Quantum energy of scalar vibrations on a three-dimensional net with coordination 4 and 6 at T = 1/4

The infinite net has sites A, B, C and D in each cell (r₁,r₂,r₃). The bonds are A–B, A–B(1,0,0), A–D(1,−1,0), A–D(0,−1,−1), B–B(0,0,1), B–C, B–C(−1,0,0), C–C(0,0,1), C–D, C–D(0,0,−1) and their translates, where a bare letter means cell 0. Each site has one displacement u, with mass 4 on A and 1 on B, C, D and a pinning energy (1/2)u². Bonds have energy ½κ(u − u′)², with κ = 1 on every bond. With ħ and Boltzmann's constant 1, bound W, the excess of the quantum over the classical mean energy per mode.

Bounds are rounded outwards (lower ones down, upper ones up), and the gaps between them come from the printed numbers.

W is the mean of g = T(y coth y − 1), y = 2√x, over the eigenvalues x = ω² of D, the matrix of force constants with each row divided by the mass of its site. As a sum of 2Tx/(x + ν²) over Matsubara frequencies ν, g(x) has derivatives of alternating sign. The absolute entries of D map the site weights (1, 2, 2, 1) to (11/4, 24, 24, 11), at most 12 times as much, so x ≤ 12, and pinning gives x ≥ 1/4.

Site A has four springs to mass 1, so Dᵢᵢ = 5/4 and (D²)ᵢᵢ = (5/4)² + 4×1/4 = 41/16.
Site B has two springs to mass 4 and four springs to mass 1, so Dᵢᵢ = 7 and (D²)ᵢᵢ = 7² + 2×1/4 + 4×1 = 107/2.
Site C has six springs to mass 1, so Dᵢᵢ = 7 and (D²)ᵢᵢ = 7² + 6×1 = 55.
Site D has two springs to mass 4 and two springs to mass 1, so Dᵢᵢ = 5 and (D²)ᵢᵢ = 5² + 2×1/4 + 2×1 = 55/2.

For k = 0, 1, …, the moments mₖ = ⟨xᵏ⟩ begin 1, 81/16, 2217/64, 68397/256, 2257457/1024, 78130181/4096. The means of (12 − x)xᵏ begin 111/16, 1671/64, 38019/256, 1025599/1024, 30227755/4096. Those of (x − 1/4)xᵏ begin 77/16, 267/8, 16545/64, 547265/256, 18968181/1024, 681274537/4096, and with both factors 195/8, 9087/64, 246895/256, 7300539/1024.

A Gauss, Radau or Lobatto rule replaces the spectrum by a few weighted nodes with the same moments up to order K, fixing none, one or both ends of x's range as nodes. The others are the roots of a polynomial that is orthogonal under the weight which vanishes at those ends. The rule integrates a Hermite interpolant of g, whose remainder has one sign, so rules with a node at 1/4 give lower bounds and the others upper bounds.
K = 1: Lobatto gives (111/188) g(1/4) + (77/188) g(12) ≈ 0.046 + 0.607, so W ≥ 0.653.
   Gauss gives g(81/16), so W ≤ 0.876.
K = 2: Radau gives 0.2801 g(1/4) + 0.7199 g(534/77) ≈ 0.0219 + 0.7680, so W ≥ 0.789.
   Radau gives 0.8423 g(557/148) + (769/4876) g(12) ≈ 0.607 + 0.234, so W ≤ 0.841.
K = 3: Lobatto gives 0.21832 g(1/4) + 0.70805 g(233/40) + (263/3572) g(12) ≈ 0.0171 + 0.6775 + 0.1091, so W ≥ 0.803.
   Gauss, from the roots of 3076x² − 31337x + 52089, gives 0.5052 g(2.092) + 0.49479 g(8.0959) ≈ 0.2413 + 0.5802, so W ≤ 0.822.
K = 4: Radau, from the roots of 533364x² − 6799285x + 18502485, gives 0.151887 g(1/4) + 0.502302 g(3.93732) + 0.345811 g(8.81061) ≈ 0.0119 + 0.3731 + 0.4268, so W ≥ 0.8118.
   Radau, from the roots of 475956x² − 4192645x + 5590241, gives 0.412306 g(1.63789) + 0.5519 g(7.171) + 0.03579 g(12) ≈ 0.16393 + 0.60102 + 0.05304, so W ≤ 0.8180.

Gaps are relative to the last row's midpoint, W ≈ 0.816, and some odd K are skipped.
K | W ≥ | W ≤ | gap/W
5 | 0.8137 | 0.8161 | 0.29%
6 | 0.81503 | 0.81578 | 0.092%
7 | 0.81535 | 0.81563 | 0.034%
8 | 0.815534 | 0.815604 | 0.0086%
10 | 0.8155781 | 0.8155855 | 0.00091%
12 | 0.81558251 | 0.81558344 | 0.00011%
13 | 0.81558273 | 0.81558310 | 4.5×10⁻⁵%
These rules and 16 exact moments took 0.2 s. The Wigner–Kirkwood series begins 27/16 − 739/240 + 3257/360 − 2257457/75600 ≈ −22.20, with growing terms. At K = 8, knowing only x ≤ 24 gives W ≤ 0.815616, and having no ceiling W ≤ 0.815628, which multiply the gap by 1.2 and 1.3. A floor of 0 in place of 1/4 gives W ≥ 0.815522, which multiplies it by 1.2.

Taking diagonal elements on A alone, with moments 1, 5/4, 41/16, 669/64, 16353/256, 473269/1024, …, bounds its kinetic energy per coordinate: 0.278188409 ≤ ⟨p²/2m⟩ ≤ 0.278188483, where classically it is 1/8.